Rydberg blockade on a 47-site patch of the kagome lattice, at detuning Δ = 3

47 atoms sit on a triangular grid of spacing 1 (dots are empty):
 .   1   .   2   3   4   .   .
   .   5   .   6   .   .   .
 .   7   8   9  10  11  12   .
   .   .  13   .  14   .   .
15  16  17  18  19  20  21  22
   .  23   .  24   .  25   .
26  27  28  29  30  31  32  33
   .   .  34   .  35   .   .
 .  36  37  38  39  40  41   .
   .  42   .  43   .   .   .
 .  44   .  45  46  47   .   .
A radius of 2.3 blockades 232 pairs. No such pair may be doubly excited. In units of half the Rabi frequency, H = −Σ σˣᵢ − Δk on the allowed configurations, where k counts excited atoms and Δ = 3. Bound the lowest energy E₀.

Bounds, including those on Hψ/ψ, ⟨k⟩ and the cliques' levels, are rounded outwards (lower ones down, upper ones up). Widths come from the printed bounds.

Keeping the blockade only inside the cliques {1,5,7,8}, {2,3,4,6,10}, {9,13,17,18,19}, {11,12,14,20,21}, {15,16,23,26,27}, {22,25,33}, {24,28,29,30,34}, {31,32,35,40,41}, {36,37,38,42}, {39,43,45,46,47}, {44} enlarges the space, which can only lower the energy. Each clique is then a superatom whose drive grows as √size, with lowest level −(3 + √(9 + 4×5))/2 > −4.193, −(3 + √(9 + 4×4))/2 = −4, −(3 + √(9 + 4×3))/2 > −3.792 and −(3 + √(9 + 4×1))/2 > −3.303, so E₀ ≥ −7×4.193 − 2×4 − 3.792 − 3.303 = −44.446.

Off-diagonal elements are ≤ 0, so E₀ ≥ min Hψ/ψ for any ψ > 0 (Barta). The N(k) configurations with k excitations leave at most F(k) atoms free to be excited. Take ψ = 0.88ᵏ. Then Hψ/ψ (last column) is lowest for an excited set that leaves the most free:
k | N | such a set | F | −k/0.88 − 3k − 0.88F ≥
0 | 1 | {} | 47 | −41.36
1 | 47 | {1} | 42 | −41.1
2 | 849 | {1,44} | 37 | −40.84
3 | 7630 | {1,3,12} | 31 | −39.69
4 | 36,994 | {1,3,12,33} | 26 | −39.43
5 | 98,510 | {1,3,12,13,15} | 21 | −39.17
6 | 141,191 | {1,3,12,13,15,33} | 16 | −38.9
7 | 102,610 | {1,3,12,13,15,25,41} | 11 | −38.64
8 | 33,619 | {1,3,12,13,15,25,41,46} | 7 | −39.26
9 | 3959 | {1,3,12,13,15,25,29,36,41} | 3 | −39.87
10 | 102 | {1,3,12,13,15,25,28,41,42,46} | 0 | −41.37
So this ψ gives E₀ ≥ −41.37. From above, ψ = 7.4ᵏ weights the rows by N×54.76ᵏ, mostly k = 8 (6.0%), k = 9 (38.8%) and k = 10 (54.8%). The unrounded weights give ⟨k⟩ ≥ 9.480, so E₀ ≤ −(3 + 2/7.4)⟨k⟩ ≤ −31.00.

Now let ψ be any function of k. Barta gives E₀ ≥ −39.29 if every ratio r(k) = ψ(k+1)/ψ(k) has F(k)r(k) ≤ 39.29 − 3k − k/r(k−1). Rounding each down:
  r(0) = 39.29/47 → 0.8359
  r(1) = (39.29 − 3 − 1/0.8359)/42 → 0.8355
  r(2) = (39.29 − 6 − 2/0.8355)/37 → 0.835
  r(3) = (39.29 − 9 − 3/0.835)/31 → 0.8611
  r(4) = (39.29 − 12 − 4/0.8611)/26 → 0.8709
  r(5) = (39.29 − 15 − 5/0.8709)/21 → 0.8832
  r(6) = (39.29 − 18 − 6/0.8832)/16 → 0.906
  r(7) = (39.29 − 21 − 7/0.906)/11 → 0.9603
  r(8) = (39.29 − 24 − 8/0.9603)/7 → 0.9941
  r(9) = (39.29 − 27 − 9/0.9941)/3 → 1.0788
and finally 39.29 − 30 − 10/1.0788 ≈ 0.020 ≥ 0. This is a tridiagonal eigenproblem with squared off-diagonals (k+1)F(k) = 47, 84, 111, 124, 130, 126, 112, 88, 63, 30. Rayleigh's upper bound replaces F(k) by its mean (k+1)N(k+1)/N(k), giving 47, 72.3, 80.9, 77.6, 66.6, 51.6, 35.6, 21.0, 9.54, 2.58.

Barta's and Rayleigh's bounds, each optimized separately, with parameters counted after symmetry and widths relative to the 4.2442 that driving provably gains below −30:
  ψ(k), from the two tridiagonal eigenvalues (10 parameters): [−39.2880, −31.3206], 188%
  a factor per excited atom (25 parameters, 8 s): [−40.3827, −33.9175], 152%
  × a function of k (34 parameters, 12 s): [−37.9048, −33.9227], 94%
  eigenvector (all 425,512 configurations, 6 s): [−34.2443, −34.2442]

Elsewhere ψ(k) gives [−9.37, −8.16] at Δ = −4, [−20.63, −15.72] at Δ = 0, [−32.03, −24.08] at Δ = 2 and [−201.51, −200.12] at Δ = 20. For large Δ the ends approach −10Δ − 30/Δ and −10Δ − 2.58/Δ.